Blume–Emery–Griffiths model on the diamond lattice, with J₁, J₃, K₁, h and D

The infinite diamond lattice has sites (0,0,0), (1,1,1), repeated with periods (2,2,0), (2,0,2) and (0,2,2), with metric R² = x² + y² + z². Each site has a spin S = 0 or ±1, and H = Σ J SᵢSⱼ + Σ K Sᵢ²Sⱼ² + Σ D Sᵢ² − Σ h Sᵢ, counting each pair once, with couplings labelled by symmetry class.

class | R² | example | pairs per site
1 | 3 | (0,0,0) to (1,1,1) | 2
3 | 11 | (0,0,0) to (−3,1,1) | 6

Bound the ground-state energy per site, E₀, for (J₁, J₃, K₁, h, D) = (3, −2, 1, 1, 10), (−4, 1, −3, 1, 8), (4, −1, 2, 1, −1), (−4, −1, 1, 2, 3), (−5, 2, 2, 17, 9), (10, −3, 9, 36, 28) and (8, −1, 6, 19, 9).

With spatial averages M = ⟨S⟩, Q = ⟨S²⟩, C = ⟨SᵢSⱼ⟩ and X = ⟨Sᵢ²Sⱼ²⟩, the energy per site is E = 2J₁C₁ + 6J₃C₃ + 2K₁X₁ − hM + DQ. An inequality that holds in every state of a small cluster can be averaged over all the cluster's symmetry images. That makes it a linear constraint on these moments in any configuration, periodic or not. Below, a, b, c, … are the values on a cluster's sites, in order, and brackets give the classes of their pairs. Each step adds a constraint that the last optimum violates, and minimizes E again. The steps were picked from a wider search, with the final certificate known.

For (3, −2, 1, 1, 10), E = −M + 10Q + 6C₁ − 12C₃ + 2X₁. Term by term, E ≥ −19 at the moments (M, Q, C₁, C₃, X₁) = (1, 0, −1, 1, 0).
On the site a (0,0,0), the integer N = a has ⟨N⟩ = M and ⟨N²⟩ = Q, so N(N−1) ≥ 0 gives L₁ = −M + Q ≥ 0. It was −1 at the last optimum; now linear programming gives E ≥ −18 at (0, 0, −1, 1, 0).
On (0,0,0), (−3,1,1) [in class 3], (a−b)(a−b−1) ≥ 0 gives L₂ = Q − C₃ ≥ 0. It was −1; now E ≥ −9 at (1, 1, −1, 1, 0).
On (0,0,0), (1,1,1) [in class 1], (a+b)(a+b−1) ≥ 0 gives L₃ = −M + Q + C₁ ≥ 0. It was −1; now E ≥ −8 at (0, 1, −1, 1, 0).
On the sites of L₃, ab + a²b² ≥ 0 in all 3² states, so L₄ = C₁ + X₁ ≥ 0. It was −1; now E ≥ −6 at (0, 1, −1, 1, 1).
On the tetrahedron a (0,0,0), b (−2,2,0), c (1,1,1), d (−2,0,2) [ac in class 1; ab, ad, bd in a further class 2, with R² = 8; bc, cd in 3], N = 2b+2d−a−3c has ⟨N⟩ = 0 and ⟨N²⟩ = 18Q + 6C₁ − 24C₃, so N(N−1) ≥ 0 gives L₅ = 3Q + C₁ − 4C₃ ≥ 0. It was −2; now E ≥ 0 at (1, 1, 0, 3/4, 0).
The certificate is E = L₃ + 2L₄ + 3L₅, in which no term is negative. From above, a search of periodic cells suggests S = 0 everywhere. Per cell SᵢSⱼ sums to 0 over 4 and 0 over 12 pairs, and the moments are (0, 0, 0, 0, 0), so E₀ = 0.
Relative to the ordering energy (a uniformly random configuration’s energy minus this one’s), 68/9, the gap went 251%, 238%, 119%, 106%, 79%, 0, and dropping one constraint reopens it to 13% (L₃), 26% (L₄) or 79% (L₅).

For (−4, 1, −3, 1, 8), E = −M + 8Q − 8C₁ + 6C₃ − 6X₁. With L₁ to L₅, E ≥ −20 at (0, 0, 1, −1, 1).
On the sites of L₃, (b−a)(b−a−1) ≥ 0 gives L₆ = Q − C₁ ≥ 0. It was −1; now E ≥ −13 at (1, 1, 1, −1, 1).
On the sites of L₂, (a+b)(a+b−1) ≥ 0 gives L₇ = −M + Q + C₃ ≥ 0. It was −1; now E ≥ −12 at (0, 1, 1, −1, 1).
On the tetrahedron a (0,0,0), b (2,2,0), c (3,−1,1), d (1,1,1) [ad, bd in 1; ab, cd in 2; ac, bc in 3], N = a+b+c−d has ⟨N⟩ = 2M and ⟨N²⟩ = 4Q − 4C₁ + 4C₃, so N(N−1) ≥ 0 gives L₈ = −M + 2Q − 2C₁ + 2C₃ ≥ 0. It was −2; now E ≥ −8 at (−1, 0, 0, −1/2, 1).
On the sites of L₂, (a+b)(a+b+1) ≥ 0 gives L₉ = M + Q + C₃ ≥ 0. It was −3/2; now E ≥ −22/3 at (−2/3, 1, 1, −1/3, 1).
On the sites of L₈, N = a+b+c−d has ⟨N⟩ = 2M and ⟨N²⟩ = 4Q − 4C₁ + 4C₃, so N(N+1) ≥ 0 gives L₁₀ = M + 2Q − 2C₁ + 2C₃ ≥ 0. It was −4/3; now E ≥ −6 at (0, 0, 0, 0, 1).
On the tetrahedron a (−1,1,−1), b (0,0,0), c (2,2,0), d (1,1,1), add these lines, whose means follow the arrows:
  3(b² + d²) + a² + c² → 8Q
  −2(ab + bd + cd) → −6C₁
  2ac → 2C₃
  −(a²b² + c²d²) − 2b²d² → −4X₁
Over 3⁴ states the least sum is 0, so L₁₁ = 4Q − 3C₁ + C₃ − 2X₁ ≥ 0. It was −2; now E ≥ −5 at (0, 1, 1/2, −1/2, 1).
The certificate is E + 5 = (7/4)L₈ + (3/4)L₁₀ + L₁₁ + (1 − Q) + 4(1 − X₁). Take S = −1 where x + y − z ≡ 0, 1 mod 8; otherwise S = +1 (4-site cell). Per cell SᵢSⱼ sums to 4 over 8 and −12 over 24 pairs, which matches the optimum, so E₀ = −5.
Relative to the ordering energy, 8/3 + 5 = 23/3, the gap went 196%, 104%, 91%, 39%, 30%, 13%, 0, and dropping one constraint reopens it to 13% (L₈), 5.6% (L₁₀) or 13% (L₁₁). For general couplings the multipliers are (J₁ + 9J₃ + 2h)/4 on L₈, (J₁ + 9J₃ − 2h)/4 on L₁₀, −J₁ − 3J₃ on L₁₁, −3J₁ − 3J₃ − D on (1 − Q) and 2J₁ + 6J₃ − 2K₁ on (1 − X₁). Varying h alone, the proof holds for −5/2 ≤ h ≤ 5/2.

For (4, −1, 2, 1, −1), E = −M − Q + 8C₁ − 6C₃ + 4X₁. With L₁ to L₁₁, E ≥ −8 at (0, 1, −1, 1/2, 1).
On the sites of L₈, N = a+b−c+d has ⟨N⟩ = 2M and ⟨N²⟩ = 4Q + 4C₁ − 4C₃, so N(N−1) ≥ 0 gives L₁₂ = −M + 2Q + 2C₁ − 2C₃ ≥ 0. It was −1; now E ≥ −7 at (−1, 1, −1, 1/2, 1).
On the sites of L₈, N = a+b−c+d has ⟨N⟩ = 2M and ⟨N²⟩ = 4Q + 4C₁ − 4C₃, so N(N+1) ≥ 0 gives L₁₃ = M + 2Q + 2C₁ − 2C₃ ≥ 0. It was −2; now E ≥ −19/3 at (0, 1, −1/3, 2/3, 1/3).
On the sites of L₃, −a² − b² + a²b² ≥ −1 in all 3² states, so L₁₄ = 1 − 2Q + X₁ ≥ 0. It was −2/3; now E ≥ −5 at (0, 1, −1, 0, 1).
On the tetrahedron a (2,−2,0), b (0,0,0), c (1,1,1), d (2,0,2) [bc, cd in 1; ab, ad, bd in 2; ac in 3], N = 2b+3c+2d−a has ⟨N⟩ = 6M and ⟨N²⟩ = 18Q + 24C₁ − 6C₃, so N(N−1) ≥ 0 gives L₁₅ = −M + 3Q + 4C₁ − C₃ ≥ 0. It was −1; now E ≥ −13/3 at (0, 1, −2/3, 1/3, 1).
On the sites of L₁₁, add:
  3(b² + d²) + a² + c² → 8Q
  2(ab + bd + cd) → 6C₁
  −2ac → −2C₃
  −(a²b² + c²d²) − 2b²d² → −4X₁
Over 3⁴ states the least sum is 0, so L₁₆ = 4Q + 3C₁ − C₃ − 2X₁ ≥ 0. It was −1/3; now E ≥ −30/7 at (0, 6/7, −4/7, 2/7, 5/7).
On a (1,−1,−1), b (0,0,0), c (2,2,0), d (1,1,1), e (2,0,2), add:
  4d² + 2a² + c² + e² → 8Q
  7(cd + de) + 2bd → 16C₁
  −4(ac + ae) → −8C₃
  c²d² + d²e² → 2X₁
  4ce + bc + be − 6ad → 0, in class 2
Over 3⁵ states the least sum is −2, so L₁₇ = 1 + 4Q + 8C₁ − 4C₃ + X₁ ≥ 0. It was −4/7; now E ≥ −4 at (0, 1, −1/2, 1/2, 1).
The certificate is E + 4 = (3/2)L₁₂ + (1/2)L₁₃ + (7/2)L₁₄ + (1/2)L₁₇. Take S = −1 where x + y − z ≡ 0, 5 mod 8; otherwise S = +1 (4-site cell). Per cell SᵢSⱼ sums to −4 over 8 and 12 over 24 pairs, which matches the optimum, so E₀ = −4.
Relative to the ordering energy, 10/9 + 4 = 46/9, the gap went 78%, 59%, 46%, 20%, 6.5%, 5.6%, 0, and dropping one constraint reopens it to 17% (L₁₂), 2.8% (L₁₃), 46% (L₁₄) or 5.6% (L₁₇). The simpler choice of S = +1 where x ≡ 1 mod 2; otherwise S = 0 (2-site cell) has moments (1/2, 1/2, 0, 0, 0), so the certificate's nonzero terms are L₁₂ = 1/2, L₁₃ = 3/2 and L₁₇ = 3, and it lies (3/2)·(1/2) + (1/2)·(3/2) + (1/2)·3 = 3 above the lower bound.

For (−4, −1, 1, 2, 3), E = −2M + 3Q − 8C₁ − 6C₃ + 2X₁. With L₁ to L₁₇, E ≥ −11 at (1, 1, 1, 1, 1).
The certificate is E + 11 = 2L₁ + 5L₂ + 2L₁₄ + 8(1 − C₁) + (1 − C₃). Take S = +1 everywhere. Per cell SᵢSⱼ sums to 4 over 4 and 12 over 12 pairs, which matches the optimum, so E₀ = −11.
Relative to the ordering energy, 26/9 + 11 = 125/9, dropping one constraint reopens the gap to 14% (L₁₄). Dropping just L₁ or L₂ costs nothing. As X₁ = 1 + 2L₂ + L₁₄ − 2(1 − C₃), and X₁ ≤ 1 always, any configuration within ε of E₀ has 1 − 2ε ≤ X₁ ≤ 1.

For (−5, 2, 2, 17, 9), E = −17M + 9Q − 10C₁ + 12C₃ + 4X₁. With L₁ to L₁₇, E ≥ −9 at (1, 1, 1/2, 0, 1).
On the sites of L₂, (a+b−1)(a+b−2) ≥ 0 gives L₁₈ = 1 − 3M + Q + C₃ ≥ 0. It was −1; now E ≥ −20/3 at (2/3, 2/3, 2/3, 1/3, 1/3).
On the sites of L₃, −ab + a²b² ≥ 0 in all 3² states, so L₁₉ = −C₁ + X₁ ≥ 0. It was −1/3; now E ≥ −47/8 at (1/2, 5/8, 1/4, −1/8, 1/4).
On a (3,1,−1), b (2,−2,0), c (0,0,0), d (−1,−1,1), e (1,1,1), f (2,0,2), add:
  −3(c + e) − 7(d + f) − 10(a + b) → −40M
  3(c² + d² + e² + f²) + 2(a² + b²) → 16Q
  −(cd + ef) → −2C₁
  4(ab + ac + af + bd + be + df) → 24C₃
  −3(c²d² + e²f²) → −6X₁
Over 3⁶ states the least sum is −12, so L₂₀ = 6 − 20M + 8Q − C₁ + 12C₃ − 3X₁ ≥ 0. It was −3/2; now E ≥ −307/64 at (19/32, 55/64, 23/32, 5/32, 23/32).
On the sites of L₈, N = a+b+c−d has ⟨N⟩ = 2M and ⟨N²⟩ = 4Q − 4C₁ + 4C₃, so (N−1)(N−2) ≥ 0 gives L₂₁ = 1 − 3M + 2Q − 2C₁ + 2C₃ ≥ 0. It was −3/16; now E ≥ −19/4 at (1/2, 1/2, 3/8, 1/8, 3/8).
The certificate is E + 19/4 = (5/4)L₈ + (25/4)L₁₉ + (3/4)L₂₀ + (1/4)L₂₁. Take S = +1 where x + y − z ≡ 0, 1 mod 8; otherwise S = 0 (4-site cell). Per cell SᵢSⱼ sums to 3 over 8 and 3 over 24 pairs, which matches the optimum, so E₀ = −19/4.
Relative to the ordering energy, 70/9 + 19/4 = 451/36, the gap went 34%, 15%, 9.0%, 0.37%, 0, and dropping one constraint reopens it to 5.0% (L₈), 14% (L₁₉), 9.0% (L₂₀) or 0.37% (L₂₁). For general couplings the multipliers are J₁ − 3J₃ + K₁ + D on L₁, (3J₁ + 15J₃ + 3K₁ − 2h + 2D)/4 on L₈, (3J₁ + 9J₃ + 11K₁)/4 on L₁₉, (J₁ + 3J₃ + K₁)/4 on L₂₀ and (2h − 9J₁ − 21J₃ − 9K₁ − 2D)/4 on L₂₁. Varying K₁ alone, the proof holds for 2 ≤ K₁ ≤ 19/9.

For (10, −3, 9, 36, 28), E = −36M + 28Q + 20C₁ − 18C₃ + 18X₁. With L₁ to L₂₁, E ≥ −17/2 at (1/2, 1/2, 0, 1/4, 0).
On the tetrahedron a (−1,1,−1), b (0,0,0), c (2,2,0), d (1,1,1) [ab, bd, cd in 1; ac in 3], −b² − d² − ac + a²b² + b²d² + c²d² ≥ −1 in all 3⁴ states, so L₂₂ = 1 − 2Q − C₃ + 3X₁ ≥ 0. It was −1/4; now E ≥ −50/7 at (4/7, 4/7, 0, 2/7, 1/7).
On the sites of L₃, (a+b−1)(a+b−2) ≥ 0 gives L₂₃ = 1 − 3M + Q + C₁ ≥ 0. It was −1/7; now E ≥ −7 at (1/2, 1/2, 0, 1/4, 1/12).
On the sites of L₃, −a − b + a² + b² + ab − a²b² ≥ 0 in all 3² states, so L₂₄ = −2M + 2Q + C₁ − X₁ ≥ 0. It was −1/12; now E ≥ −34/5 at (2/5, 2/5, 0, 1/5, 0).
On a (−1,1,−1), b (0,0,0), c (2,2,0), d (−1,−1,1), e (1,1,1), f (2,0,2), g (0,2,2), add:
  a + d − 2e − 3(c + f + g) → −9M
  3g² + a² + c² + d² + f² → 7Q
  3eg + 2(ce + ef) + ab + bd → 9C₁
  −2(ac + ag + df + dg) → −8C₃
  2(c²e² + e²f²) + a²b² + b²d² + e²g² → 7X₁
  2(cf + cg + fg) − 2(ae + bg + de) → 0, in class 2
Over 3⁷ states the least sum is −2, so L₂₅ = 2 − 9M + 7Q + 9C₁ − 8C₃ + 7X₁ ≥ 0. It was −2/5; now E ≥ −6 at (1/2, 1/2, 1/8, 3/8, 1/8).
The certificate is E + 6 = 14L₁ + 2L₂₂ + 2L₂₄ + 2L₂₅. Take S = +1 where x + y − z ≡ 0, 5 mod 8; otherwise S = 0 (4-site cell). Per cell SᵢSⱼ sums to 1 over 8 and 9 over 24 pairs, which matches the optimum, so E₀ = −6.
Relative to the ordering energy, 80/3 + 6 = 98/3, the gap went 7.7%, 3.5%, 3.1%, 2.4%, 0, and dropping one constraint reopens it to 0.77% (L₂₂), 0.36% (L₂₄) or 2.4% (L₂₅). Dropping just L₁ costs nothing. The simpler choice of S = +1 where x ≡ 1 mod 2; otherwise S = 0 (2-site cell) has moments (1/2, 1/2, 0, 0, 0), so the certificate's nonzero term is L₂₅ = 1, and it lies 2·1 = 2 above the lower bound.

For (8, −1, 6, 19, 9), E = −19M + 9Q + 16C₁ − 6C₃ + 12X₁. With L₁ to L₂₅, E ≥ −26/5 at (9/20, 11/20, −1/10, 1/5, 1/10).
On a (0,2,−2), b (2,−2,0), c (0,0,0), d (1,1,1), e (−2,0,2) [cd in 1; ac, bc, ce in 2; ad, bd, de in 3; ab, ae, be in a further class 6, with R² = 24], N = a+b−c−d+e has ⟨N⟩ = M and ⟨N²⟩ = 5Q + 2C₁ − 6C₃ − 6C₂ + 6C₆, so N(N−1) ≥ 0 gives −M + 5Q + 2C₁ − 6C₃ − 6C₂ + 6C₆ ≥ 0. On a (0,0,0), b (2,2,0), c (1,1,1), d (−2,0,2), e (0,2,2) [ac, bc, ce in 1; ab, ad, ae, be, de in 2; cd in 3; bd in 6], N = a+b+2c−d+e has ⟨N⟩ = 4M and ⟨N²⟩ = 8Q + 12C₁ − 4C₃ + 2C₂ − 2C₆, so (N−1)(N−2) ≥ 0 gives 1 − 6M + 4Q + 6C₁ − 2C₃ + C₂ − C₆ ≥ 0. Adding these two with weights 1 and 6 cancels C₂ and C₆ and leaves L₂₆ = 6 − 37M + 29Q + 38C₁ − 18C₃ ≥ 0. It was −21/10; now E ≥ −36/7 at (3/7, 3/7, 0, 1/7, 0).
The certificate is E + 36/7 = (13/14)L₁ + (78/7)L₃ + (33/7)L₂₂ + (15/7)L₂₄ + (1/14)L₂₆. Take S = +1 where x ≡ 1 mod 2; otherwise S = 0 (2-site cell). Per cell SᵢSⱼ sums to 0 over 4 and 0 over 12 pairs, and the moments are (1/2, 1/2, 0, 0, 0), so −36/7 ≤ E₀ ≤ −5. The gap, (1/14)·2 = 1/7, comes from L₂₆ = 2. The search did not close it.
Relative to the ordering energy, 34/3 + 5 = 49/3, the gap went 1.2%, 0.87%, and dropping one constraint widens it to 4.1% (L₂₂), 1.4% (L₂₄) or 1.2% (L₂₆). Dropping just L₁ or L₃ costs nothing.

The searches whose results were kept took 1 s.